The lowest band of a two-dimensional electron in a reversing magnetic field

H = −∂²/∂x² + (−i∂/∂y − A(x))² + V(x) acts in the continuum plane. The field B = A′ is 1 for x < 0, −0.5 for 0 < x < 0.5 and 1 for x > 0.5, and A(0) = 0. V is −0.5 for 0 < x < 0.5, and otherwise 0. Enclose E, the bottom of the spectrum.

Bounds are rounded outwards (lower ones down, upper ones up), and the least values of G and the parabolas' minima are rounded down. Gaps come from the printed numbers.

Here A = x, −½x and x − 0.75 in turn. For ψ = e^(iky)f(x), the potential for f is (A − k)² + V, with lowest level E(k). The commutator of the two velocities gives H ≥ B + V ≥ −1. Keeping some kinetic energy, H ≥ −0.51∂²/∂x² + 0.7B + V, a potential with steps 0.7, −0.85 and 0.7 whose spectrum starts above 0.463.

From above, take f = 4 − x² on −2 < x < 2, and 0 elsewhere.
x | ∫f² | ∫f′² | ∫Af² | ∫A²f²
−2 to 0 | 256/15 | 32/3 | −32/3 | 1024/105
0 to 0.5 | 3683/480 | 1/6 | −721/768 | 8303/53760
0.5 to 2 | 1503/160 | 21/2 | 279/160 | 22131/17920
The best k is ⟨A⟩ ≈ −0.2889, with energy 0.6250 + 0.3264 − 0.0835 − 0.1124 (the last from V), so E ≤ 0.756.

At k = −0.1, for any continuous F, expanding ∫(f′ + Ff)² ≥ 0 bounds E(k) by the least of G = F′ − F² + (A + 0.1)² + V.
x | F | G | least
below −1 | −0.18 + 0.9x | 0.8776 + 0.524x + 0.19x² | 0.516
−1 to −0.75 | −0.2 + 0.88x | 0.85 + 0.552x + 0.2256x² | 0.523
−0.75 to −0.5 | −0.23 + 0.84x | 0.7971 + 0.5864x + 0.2944x² | 0.522
−0.5 to −0.25 | −0.27 + 0.76x | 0.6971 + 0.6104x + 0.4224x² | 0.497
−0.25 to 0 | −0.29 + 0.68x | 0.6059 + 0.5944x + 0.5376x² | 0.490
0 to 0.25 | −0.29 + 1.08x | 0.5059 + 0.5264x − 0.9164x² | 0.505
0.25 to 0.5 | −0.28 + 1.04x | 0.4716 + 0.4824x − 0.8316x² | 0.504
0.5 to 0.75 | −0.08 + 0.64x | 1.0561 − 1.1976x + 0.5904x² | 0.490
0.75 to 1 | −0.14 + 0.72x | 1.1229 − 1.0984x + 0.4816x² | 0.506
1 to 1.25 | −0.14 + 0.72x | 1.1229 − 1.0984x + 0.4816x² | 0.496
1.25 to 1.5 | −0.14 + 0.72x | 1.1229 − 1.0984x + 0.4816x² | 0.502
above 1.5 | −0.41 + 0.9x | 1.1544 − 0.562x + 0.19x² | 0.738
So E(−0.1) ≥ 0.490, against an uncertified estimate of 0.551.

Outside −2.75 ≤ k ≤ 2.5, |A − k| ≥ 2.5 for 0 ≤ x ≤ 0.5. Any zero of A − k then has 2.5 magnetic lengths of uniform field on each side. Cut out with Neumann ends, that oscillator starts above 0.98|B|, and the potential is higher everywhere else, so E(k) ≥ 0.98. In between, E(k) − k² is a minimum of functions linear in k, so it's concave and lies above its chords. Fine step potentials bound E(k) at each node:
k | E(k) ≥ | parabola below E back to the last node (rounded) | its minimum
−2.75 | 0.999 | – | –
−2 | 0.994 | k² + 4.7433k + 6.4807 | 0.855 at −2.37
−1.3 | 0.916 | k² + 3.1886k + 3.3711 | 0.829 at −1.59
−0.5 | 0.612 | k² + 1.4200k + 1.0720 | 0.567 at −0.71
−0.2 | 0.552 | k² + 0.5000k + 0.6120 | 0.549 at −0.25
−0.11 | 0.550 | k² + 0.2878k + 0.5696 | 0.548 at −0.144
0 | 0.557 | k² + 0.1736k + 0.5570 | 0.549 at −0.09
0.4 | 0.666 | k² − 0.1275k + 0.5570 | 0.552 at 0.06
1.2 | 0.948 | k² − 1.2475k + 1.0050 | 0.615 at 0.62
2.5 | 0.999 | k² − 3.6608k + 3.9009 | 0.550 at 1.83
The weakest stretch, −0.2 to −0.11, gives E ≥ 0.548.

Finite elements at k = −0.125 give E ≤ 0.550409. Adding nodes where the bound is weakest, with each E(k) bounded to five places:
nodes | weakest k | lower | gap/max abs(B) | seconds
2 | −0.13 | −5.9 | 6.5 | 0.9
4 | 1.16 | −0.8 | 1.4 | 1
7 | −2.00 | 0.43 | 0.12 | 2
11 | −0.09 | 0.54994 | 4.7e-4 | 3
13 | −0.13 | 0.550345 | 6.4e-5 | 4
With 13 nodes, the parabolas stay above the unrounded upper bound outside [−0.5, −0.11], so any minimizing k lies there.

At k = −0.125, ⟨x⟩ ≈ 0.25, ⟨(A − k)²⟩ ≈ 0.253 and E″ ≈ 0.92, and the regions hold 0.3705, 0.2590 and 0.3705 of the state (uncertified). The band dips at least 0.449 below the bulk Landau level 1.